Ising triangular-lattice fragment of six spins with a mode that stretches two bonds

With Pauli matrices X, Y, Z, and no cut-off on the quanta, whose energy is the unit,
H = h + a†a + gV(a + a†), g = 0.6,
h = X₁ + X₂ + X₃ + X₄ + X₅ + X₆ − 0.5(Z₁Z₂ + Z₁Z₅ + Z₂Z₃ + Z₂Z₄ + Z₂Z₅ + Z₂Z₆ + Z₃Z₄ + Z₃Z₆ + Z₄Z₅),
V = Z₂Z₅ + Z₃Z₄.
Enclose the lowest energy E.

Bounds are rounded outwards (lower ones down, upper ones up). Gaps come from the printed numbers.

h has the lowest level −6.871. With |A|² = A†A, dropping |a + gV|² leaves h − 0.36V² ≥ −7.900, where
V² = 2 + 2Z₂Z₃Z₄Z₅.
The bound ignores the commutators
C = [h, V] = −2i(Y₂Z₅ + Z₂Y₅ + Y₃Z₄ + Z₃Y₄),
D = [V, C] = −4(X₂ + X₃ + X₄ + X₅),
C†C = 16 + 8(X₂X₅ + X₃X₄) + 8(Y₂Y₃Z₄Z₅ + Y₂Z₃Y₄Z₅ + Z₂Y₃Z₄Y₅ + Z₂Z₃Y₄Y₅).

Eigenstates have ⟨[H, Va]⟩ = ⟨(C − V)a − gV²⟩ = 0. Adding cg times this and its adjoint turns the square into |a + g(1 − c)V − gcC|², and leaves h − g²[(1 + c²)V² − c(1 − c)D + c²C†C]. Its lowest level, a lower bound on E for any c, is at least −7.755 at c = 0.05, −7.682 at 0.1, −7.677 at 0.15, −7.743 at 0.2 and −7.887 at 0.25 (near the best of eleven values tried, 30 ms in all). For c = 0.15 the operator is
h − 0.3681V² + 0.0459D − 0.0081C†C = −0.8658 + X₁ + X₆ + 0.8164(X₂ + X₃ + X₄ + X₅) − 0.5(Z₁Z₂ + Z₁Z₅ + Z₂Z₃ + Z₂Z₄ + Z₂Z₅ + Z₂Z₆ + Z₃Z₄ + Z₃Z₆ + Z₄Z₅) − 0.0648(X₂X₅ + X₃X₄) − 0.0648(Y₂Y₃Z₄Z₅ + Y₂Z₃Y₄Z₅ + Z₂Y₃Z₄Y₅ + Z₂Z₃Y₄Y₅) − 0.7362Z₂Z₃Z₄Z₅.

The adiabatic bound works with the coordinate q = (a + a†)/2 instead. The zero-point energy of an oscillator of frequency κ gives a†a ≥ (1 − κ²)q² − (1 − κ)/2, and what is left can be minimized at each q. The lowest level of h + 1.2qV is concave in q, so it lies above its chords, and its slope is at most 2.4 in size. At q = −1.4, −1.2, …, 1.4 it is at least −9.381, −8.962, −8.556, −8.164, −7.793, −7.447, −7.136, −6.871, −6.664, −6.528, −6.47, −6.493, −6.593, −6.759, −6.982. With κ = 0.2 the worst piece is −6.526 + 2.03q + 0.96q² − 0.4, at q ≈ −1.057, so E ≥ −8.000. A finer and wider grid gives −7.998 at κ = 0.2, and a coherent state at q = −1 gives E ≤ −7.555.

Ritz gives −7.281 with 1 quantum, −7.470 with 2, −7.587 with 4 and −7.601843 with 8. From below, E ≥ x if every 64×64 pivot Fₙ = h + n − x − (n + 1)g²VFₙ₊₁⁻¹V is positive, where a completed square shows Fₙ ≥ n/2 for large n. With that and Ritz at 20 quanta, E is in [−7.6018659, −7.6018658] (0.1 s). Relative to the shift from h's level (≈ 0.731) the gaps are 41% (square), 10% (commutator) and 54% (adiabatic).

uncertified means | h | V² | D | C†C
lowest level at c = 0 | −6.79 | 3.07 | 10.07 | 21.19
at c = 0.15 | −6.67 | 3.30 | 8.17 | 21.28
Ritz state, with ⟨a†a⟩ ≈ 0.93 | −6.58 | 3.33 | 7.65 | 22.18

As g varies, with the lower bounds on the left:
g | square | commutator (c) | adiabatic (κ) | E | coherent state
0.15 | −6.931 | −6.910 (0.15) | −7.039 (0.82) | [−6.903, −6.902] | −6.893
0.3 | −7.113 | −7.036 (0.15) | −7.257 (0.6) | [−7.007, −7.006] | −6.977
0.45 | −7.430 | −7.275 (0.15) | −7.555 (0.4) | [−7.220, −7.219] | −7.171
0.6 | −7.900 | −7.677 (0.15) | −7.998 (0.2) | [−7.602, −7.601] | −7.555
0.9 | −9.376 | −9.106 (0.1) | −9.507 (0.1) | [−9.049, −9.048] | −9.027
1.2 | −11.644 | −11.428 (0.05) | −11.868 (0.05) | [−11.388, −11.387] | −11.375